# Onsager's bound, improved by the squares of the random-phase approximation: 6 electrons in 5 orbitals of ZnCl⁺

ZnCl⁺. It lies along z. Bond lengths in Å: Zn–Cl 2.06. We keep 6 electrons in 5 delocalized RHF/def2-TZVP orbitals, named by their main parts, and freeze the other 40. Filled in the mean field: 1 = σ(Zn–Cl), 2 = px(Cl), 3 = py(Cl). Empty: 4 = sp(Zn) + σ*(Zn–Cl), 5 = sp(Zn) − σ*(Zn–Cl).

H = Σ h_pq E_pq + ½ Σ (pq|rs) (E_pq E_rs − δ_qr E_ps), where E_pq = a†_p↑ a_q↑ + a†_p↓ a_q↓. It is defined by these rounded integrals, in millihartree, with h_pq = h_qp and (pq|rs) = (qp|rs) = (rs|pq). Any others are zero.
h11 = −3215, h22 = −2886, h33 = −2886, h44 = −1612, h55 = −1828, h14 = 331, h15 = −315, h45 = 365
(11|11) = 576, (11|22) = 448, (11|33) = 448, (11|44) = 261, (11|55) = 361, (22|22) = 508, (22|33) = 453, (22|44) = 212, (22|55) = 308, (33|33) = 508, (33|44) = 212, (33|55) = 308, (44|44) = 333, (44|55) = 251, (55|55) = 282
(12|12) = 51, (13|13) = 51, (14|14) = 32, (15|15) = 55, (23|23) = 27, (24|24) = 4, (25|25) = 13, (34|34) = 4, (35|35) = 13, (45|45) = 35
(11|14) = −76, (11|15) = 59, (11|45) = −74, (22|14) = −68, (22|15) = 69, (22|45) = −65, (33|14) = −68, (33|15) = 69, (33|45) = −65, (44|14) = 22, (44|15) = −8, (44|45) = 21, (55|14) = −22, (55|15) = 14, (55|45) = −30
(12|24) = −9, (12|25) = 10, (13|34) = −9, (13|35) = 10, (14|15) = −33, (14|45) = 21, (15|45) = −12, (24|25) = −5, (34|35) = −5

Proved bounds are rounded outwards, the gaps between them come from the printed numbers, and a number after “at most” is rounded up. Means, estimates and other approximate numbers below are rounded one at a time, so a list of them can miss its exact total in the last digit, and one that shows as zero may just be small. The bounds and gains that are used to compare choices come from unrounded coefficients, so a proof with rounded ones can differ from them. Choices that are combined are tuned again together, so their gains do not simply add.

The aim is to bound the lowest energy E of 6 electrons from below, by writing H as nonnegative operators plus a one-electron operator. Write E12 for E_pq with p = 1 and q = 2, n1 = E11, T12 = E12 + E21 and |A|² = A†A.

## The repulsion as a sum of squares

Measure the densities from their mean-field values: δn1 = n1 − 2, δn2 = n2 − 2, δn3 = n3 − 2, δn4 = n4 and δn5 = n5. Let X_pq be δn_p for p = q and T_pq for p < q, and W = ½ Σ (pq|rs) X_pq X_rs, summed over p ≤ q and r ≤ s. Then H − W = Σ h_pq E_pq + J − S. Here J is the mean field's Hartree potential less its Hartree energy, and S = ½ Σ (pr|rq) E_pq is the self-interaction:
J = −8580 + 2944 n1 + 2818 n2 + 2818 n3 + 1370 n4 + 1954 n5 − 424 T14 + 394 T15 − 408 T45
S = 382.5 n1 + 301.5 n2 + 301.5 n3 + 204 n4 + 199 n5 − 42 T14 + 57 T15 − 26 T45

Completing the square in each X in turn (a Cholesky factorization) writes W as a sum of squares of Hermitian operators, whose weights are all positive: δn1 288, δn2 80, δn3 46, δn4 107, δn5 8.0, T12 26, T13 26, T14 2.4, T15 3.3, T23 14, T24 1.2, T25 3.3, T34 1.2, T35 3.3, T45 3.5. Dropping W, as Onsager did, leaves
H ≥ −8580 − 653.5 n1 − 369.5 n2 − 369.5 n3 − 446 n4 − 73 n5 − 51 T14 + 22 T15 − 17 T45
A one-electron operator is least when the lowest eigenvectors of its matrix are filled with two electrons each. Its eigenvalues, rounded down, are −665.9, −435.5, −369.5, −369.5 and −71.3, so E ≥ −8580 − 2·665.9 − 2·435.5 − 2·369.5 = −11521.8. Here and below, weights and slacks are shown rounded, but the weights' signs and the bounds on the eigenvalues were checked in exact arithmetic.

## A trial state

H is small enough to diagonalize numerically, so we use the ground state and its energy to choose a short trial state, allowing up to seven configurations and 26 determinants in all. For an upper bound, mix these configurations, where |022↑↓⟩ means a†_2↑ a†_2↓ a†_3↑ a†_3↓ a†_4↑ a†_5↓ acting on the vacuum, and so on:
φ1 = |22200⟩
φ2 = |02202⟩
φ3 = |022↑↓⟩ − |022↓↑⟩
φ4 = |02220⟩
The determinant |22200⟩ has the energy −2·3215 − 2·2886 − 2·2886 + 576 + 508 + 508 + 4·448 + 4·448 + 4·453 − 2·51 − 2·51 − 2·27 = −11244. By the Slater–Condon rules, the lower triangle of ⟨φi|H + 11244|φj⟩ is
φ1: 0
φ2: 55, 1512
φ3: −66, 170, 2732
φ4: 32, 35, 272, 1263
Take ψ = 100 φ1 − 4 φ2 + 3 φ3 − 3 φ4. Then ⟨ψ|H + 11244|ψ⟩ = −50789 and ⟨ψ|ψ⟩ = 10043, so E ≤ −11244 − 50789/10043 ≤ −11249.0.

## Where the slack is

Dropping W treats every X as if it could stay at zero. But in |22200⟩ a transition density T_ia, from an orbital i to an emptier orbital a, has ⟨T_ia²⟩ = n_i − n_a, so the loss should be near ½ Σ (n_i − n_a)(ia|ia) = 32 + 55 + 4 + 13 + 4 + 13 = 121. The bounds are in fact about 272.8 apart, of which ⟨W⟩ in ψ is 112.2, and 160.6 is the one-electron operator's mean in ψ above its minimum.

## Squares that nearly vanish on the ground state

The de-excitation E_ia gives zero on the mean-field state, so a square built around it wastes little. With a little T_ia added, w E_ia + c T_ia = (w + c) E_ia + c E_ai has the form of an annihilation operator of the random-phase approximation. For any C = Σ c_pq X_pq and w > 0,
|w E_ia + C|²/w = w E_ai E_ia + ½ (T_ia C + C T_ia) + C²/w + ½ [E_ai − E_ia, C].
The two middle terms come out of W. The commutator is a one-electron operator, by [E_pq, E_rs] = δ_qr E_ps − δ_ps E_rq. The first term has to be paid for by the gap between the two orbitals' levels, which are the coefficients of n_i and n_a in the bound on H above. The operator E_ai E_ia is at most 2, and vanishes if a is empty or i is full, so for any split w = u + v with u, v ≥ 0,
2u (2 − n_i) + 2v n_a − w E_ai E_ia ≥ 0.
Subtracting this from H raises level i by 2u and lowers level a by 2v. For an estimate take C = c T_ia alone. It uses up the term ½ K T_ia² of W, where K = (ia|ia), when c + c²/w = K/2, and its commutator c (n_a − n_i) then gains c for each electron that i has more than a. The levels meet when 2w + 2c reaches their gap Δ, which gives c = KΔ/(2K + 2Δ).

| excitation i → a | K | Δ | c | w | estimated gain |
| --- | --- | --- | --- | --- | --- |
| 1 → 4 | 32 | 207.5 | 14 | 90 | 28 |
| 1 → 5 | 55 | 580.5 | 25 | 265 | 50 |
| 2 → 4 | 4 | −76.5 | none | none | none |
| 2 → 5 | 13 | 296.5 | 6 | 142 | 12 |
| 3 → 4 | 4 | −76.5 | none | none | none |
| 3 → 5 | 13 | 296.5 | 6 | 142 | 12 |

Excitations that share an orbital have to share its distance from the Fermi level, so begin with the best set that share none, leaving out any that gains under a tenth as much as the largest. That is 1 → 5 alone, for an estimated gain of 50. Once T_ia² is used up, W can stay positive only if its other terms with T_ia go too. So each further X_pq enters C with about (ia|pq)/(1 + 2c/w), less whatever any other squares already take of that coupling. Since all the levels have to fit around one Fermi level, we take w and its split into u and v from a numerical optimization of every coefficient, and then tune them to suit this rule for C.

For 1 → 5 take u = 100 and v = 110:
400 − 200 n1 + 220 n5 − 210 E51E15 ≥ 0
|210 E15 + C15|²/210 ≥ 0, with C15 = 24.5 T15 + 48 δn1 + 56 δn2 + 56 δn3 − 6 δn4 + 11 δn5 − 27 T14 − 10 T45
½ [E51 − E15, C15] = −24.5 n1 + 24.5 n5 + 5 T14 + 18.5 T15 − 13.5 T45

Subtract all these nonnegative operators from H. An exact Cholesky factorization confirms that what remains of W is still a sum of squares. Its terms in the T_ia² are roughly
13 T14² + 0.14 T15² + 2.0 T24² + 6.5 T25² + 2.0 T34² + 6.5 T35²
Dropping it leaves
H ≥ −8980 − 429 n1 − 369.5 n2 − 369.5 n3 − 446 n4 − 317.5 n5 − 56 T14 + 3.5 T15 − 3.5 T45
Its eigenvalues, rounded down, are −494.2, −381.3, −369.5, −369.5 and −317.2, so E ≥ −8980 − 2·494.2 − 2·381.3 − 2·369.5 = −11470.

The lower bound is at most 221.0 below the upper bound. Evaluating each nonnegative part in ψ shows where that slack lies.

| part | slack |
| --- | --- |
| the bound on E51E15 | 1.8 |
| the square for 1 → 5 | 5.5 |
| what remains of W | 59.1 |
| the one-electron part | 154.5 |
| rounding of the total and of the rows above | 0.1 |

## What to add next

- A square for another excitation takes its exchange integral out of W, but competes for the same gaps.
- The bound on E_ai E_ia is loose when both electrons have moved from i to a. Squares of pair operators can put that slack to use. A plain square leaves a loss of K − 2c = K²/(K + Δ), which is roughly twice the pair's true correlation energy, so they should win back about half of that.
- Any sum q of the δn is an integer, so q(q + 1) ≥ 0 and q(q − 1) ≥ 0. Subtracting a multiple of the first spends some of W to lower those orbitals' levels, and of the second to raise them, which can leave more room for u and v.
- A leftover term in T_ia lets the one-electron part mix i and a without paying any repulsion. Centring the squares on another density adds that density's potential, which can cancel the term.

With every coefficient optimized numerically, the inequalities used so far would give about −11468.9. The table has a selection of candidates. The last column is how much each candidate would add to that, optimized in the same way (computed, not proved).

| candidate | evidence | gain |
| --- | --- | --- |
| a square for 1 → 4 | what remains of W's T14² term is 23 in ψ, and level 4 is now 17 below level 1 | 0.4 |
| a square for 2 → 4 | what remains of W's T24² term is 4 in ψ, and level 4 is now 77 below level 2 | 0.0 |
| a square for 2 → 5 | what remains of W's T25² term is 13 in ψ, and level 5 is now 52 above level 2 | 0.6 |
| a square for 3 → 4 | what remains of W's T34² term is 4 in ψ, and level 4 is now 77 below level 3 | 0.0 |
| a square for 3 → 5 | what remains of W's T35² term is 13 in ψ, and level 5 is now 52 above level 3 | 0.6 |
| pair squares for 1 → 5 | ½ K²/(K + Δ) ≈ 2.4 | 2.9 |
| a downward shift of level 2 | now at −370 | 0.0 |
| an upward shift of level 4 | now at −446 | 21.5 |
| new centres | T14 has the coefficient −56, and level 4 is now 17 below level 1 | 133.9 |

Go through the best candidates in order of gain, keeping each that still adds enough to those already kept, up to three now and two more in a second and last round. What counts as enough is set afresh in each round, from its best gain and the distance to the upper bound. Take new centres, for a bound of about −11335.0.

After that the others would add: a square for 1 → 4, 30.2; a square for 2 → 4, 2.9; a square for 2 → 5, 8.6; a square for 3 → 4, 2.9; a square for 3 → 5, 8.6; pair squares for 1 → 5, 2.8; a downward shift of level 2, 0.2; an upward shift of level 4, 1.0.

Take a square for 1 → 4 as well, for a bound of about −11304.8.

## The improved proof

Start again from Onsager's form of H, with new weights and with operators D in place of the C. The weights are found as before, and the D follow the same rule as the C. With that rule and the rounding, the proof can fall short of the optimized bound.

For 1 → 5 take u = 33 and v = 133:
132 − 66 n1 + 266 n5 − 166 E51E15 ≥ 0
|166 E15 + D15|²/166 ≥ 0, with D15 = 23.3 T15 + 38 δn1 + 47 δn2 + 47 δn3 − 4 δn4 + 8 δn5 − 17.3 T14 − 7 T45
½ [E51 − E15, D15] = −23.3 n1 + 23.3 n5 + 3.5 T14 + 15 T15 − 8.65 T45

For 1 → 4 take u = 79 and v = 0:
316 − 158 n1 − 79 E41E14 ≥ 0
|79 E14 + D14|²/79 ≥ 0, with D14 = 12.2 T14 − 52 δn1 − 44 δn2 − 44 δn3 + 16 δn4 − 15 δn5 − 8.2 T15 + 15 T45
½ [E41 − E14, D14] = −12.2 n1 + 12.2 n4 − 34 T14 − 7.5 T15 − 4.1 T45

To recentre, replace each X by X − x in the D and in what remains of W, and each E_ia in its square by E_ia − x_ia/2. These squares stay nonnegative, and the commutators don't change. The x are tuned numerically along with the weights, and x_ia tends to have the opposite sign to the leftover coefficient of T_ia:
−0.02 for δn1, −0.14 for δn2, −0.14 for δn3, 0.26 for δn4, 0.02 for δn5, −0.02 for T14, 0.04 for T15, −0.14 for T45
The old squares minus the new ones is linear in the X, and joins the one-electron part. It is Σ (pq|rs) x_pq (X_rs − ½ x_rs) + ½ Σ w x_ia (T_ia − ½ x_ia). That comes to
360.0877 − 47.64 n1 − 69 n2 − 69 n3 + 23.32 n4 − 17.36 n5 + 20.15 T14 − 14.44 T15 + 18.74 T45

Subtract all these nonnegative operators from H. An exact Cholesky factorization confirms that what remains of W is still a sum of squares. Its terms in the T_ia² are roughly
0.11 T14² + 0.078 T15² + 2.0 T24² + 6.5 T25² + 2.0 T34² + 6.5 T35²
Dropping it leaves
H ≥ −8667.9123 − 441.64 n1 − 438.5 n2 − 438.5 n3 − 434.88 n4 − 379.66 n5 − 0.35 T14 + 0.06 T15 + 14.49 T45
Its eigenvalues, rounded down, are −441.7, −438.5, −438.5, −438.5 and −376.1, so E ≥ −8667.9123 − 2·441.7 − 2·438.5 − 2·438.5 = −11305.3123.

The lower bound is at most 56.4 below the upper bound. Evaluating each nonnegative part in ψ shows where that slack lies.

| part | slack |
| --- | --- |
| the bound on E51E15 | 1.1 |
| the square for 1 → 5 | 4.8 |
| the bound on E41E14 | 1.1 |
| the square for 1 → 4 | 5.4 |
| what remains of W | 43.6 |
| the one-electron part | 0.3 |
| rounding of the total and of the rows above | 0.1 |

## Result

So, rounding outwards, −11305.4 ≤ E ≤ −11249.0 is proved for this Hamiltonian. The window is 56.4 millihartree wide, against the 5 by which the upper bound lies below the mean-field determinant. Diagonalizing in floating point gives E ≈ −11249.5, which isn't part of the proof.